The one-dimensional soft-Coulomb model of H₄⁺

Three electrons on a continuous line repel by w(r) = 1/√(r² + 1), in atomic units. Fixed nuclei of charges 1, 1, 1 and 1 at x = −3.25, −1.75, 0.25 and 3.25 attract each with v(x) = −1/√((x + 3.25)² + 1) − 1/√((x + 1.75)² + 1) − 1/√((x − 0.25)² + 1) − 1/√((x − 3.25)² + 1). E is the lowest doublet. Nuclear repulsion is not included.

Bounds, including those on v and orbital energies, are rounded outwards (lower ones down, upper ones up). Gaps come from the printed numbers.

Cutting the line at ±11 with Neumann conditions can only lower E, and v ≥ −0.394 outside. With one, two or three electrons out there, their repulsion dropped and the rest bounded as below, the energy is at least −3.375 − 0.394 = −3.769, −1.975 − 2 × 0.394 = −2.763 or −3 × 0.394 = −1.182. So a lower bound for |x| < 11 holds on the whole line, up to −3.769.

At the nuclei, v(−3.25) = −1 − 1/√3.25 − 1/√13.25 − 1/√43.25 = −1.981, v(−1.75) = −1/√3.25 − 1 − 1/√5 − 1/√26 = −2.198, v(0.25) = −1/√13.25 − 1/√5 − 1 − 1/√10 = −2.038 and v(3.25) = −1/√43.25 − 1/√26 − 1/√10 − 1 = −1.664. Inside the cuts, orbitals 1 to 4 have energies of at least −1.975, −1.640, −1.367, −1.104. Dropping w gives E ≥ −2 × 1.975 − 1.640 = −5.590.

A preliminary trial state gives E ≤ −4.28. Bazley's inequality w ≥ P[P(w + c)⁻¹P]⁻¹P − c holds for any projection P and shift c > 0. If P keeps the orbital products with energy under the cutoff −4.28 + 3c, all others stay at or above −4.28, and a finite matrix gives the bound. Projected singly, the pairs in the orbitals (1,1,2), even or odd under exchange, would trade means for harmonic means:
pair | number | ⟨w⟩ | 1/⟨1/(w + 0.1)⟩ − 0.1
(1,1) even | 1 | 0.659 | 0.576
(1,2) odd | 1.5 | 0.502 − 0.124 ≈ 0.378 | 0.337
(1,2) even | 0.5 | 0.502 + 0.124 ≈ 0.626 | 0.526
First order is about −5.590 + 0.659 + 1.5 × 0.378 + 0.5 × 0.626 ≈ −4.051. The cutoff −3.98 keeps 34 doublets and gives −4.294. The best trial state's main configurations in the first eight orbitals have these uncertified weights.
orbitals | energy | in that matrix's lowest state | in the best trial state
(1,1,2) | −2 × 1.975 − 1.640 = −5.590 | 0.5051 | 0.4896
(1,1,3) | −2 × 1.975 − 1.367 = −5.317 | 0.3291 | 0.3286
(1,1,4) | −2 × 1.975 − 1.104 = −5.054 | 0.0751 | 0.0786
(1,2,3) | −1.975 − 1.640 − 1.367 = −4.982 | 0.0513 | 0.0528
(2,2,3) | −2 × 1.640 − 1.367 = −4.647 | 0.0128 | 0.0151
(1,3,4) | −1.975 − 1.367 − 1.104 = −4.446 | 0.0092 | 0.0113
(1,2,4) | −1.975 − 1.640 − 1.104 = −4.719 | 0.0058 | 0.0064
all others | – | 0.0116 | 0.0176

Rayleigh–Ritz with walls at ±11 gives upper bounds, and gaps are relative to w's effect, 1.30.
c | cutoff | Neumann states | lower | upper | gap | time
0.1 | −3.98 | 34 | −4.294 | −4.279 | 1.2% | 60 ms
0.3 | −3.38 | 87 | −4.2886 | −4.2842 | 0.34% | 70 ms
0.7 | −2.18 | 309 | −4.2864 | −4.2853 | 0.085% | 0.15 s
1.5 | 0.22 | 1283 | −4.28579 | −4.28563 | 0.012% | 1.3 s
So −4.28579 ≤ E ≤ −4.28563. Removing electrons in turn (the least spin is lowest, by Lieb–Mattis) leaves H₄²⁺ in [−3.37442, −3.37441], costing 0.91121 to 0.91138, then H₄³⁺ in [−1.97479, −1.97477], costing 1.39962 to 1.39965.

Moving the four nuclei gives:
spacings | nuclear repulsion | that plus E
0.5, 1, 2 | 3.1944 | [−2.0977, −2.0963]
1, 1.5, 2.5 | 2.4432 | [−2.30419, −2.30342]
1.5, 2, 3 | 1.941036 | [−2.34476, −2.34459]
2, 2.5, 3.5 | 1.5987 | [−2.31528, −2.31470]
3, 3.5, 4.5 | 1.1745 | [−2.21037, −2.21009]
So along this path the total has a local minimum between (1, 1.5, 2.5) and (2, 2.5, 3.5).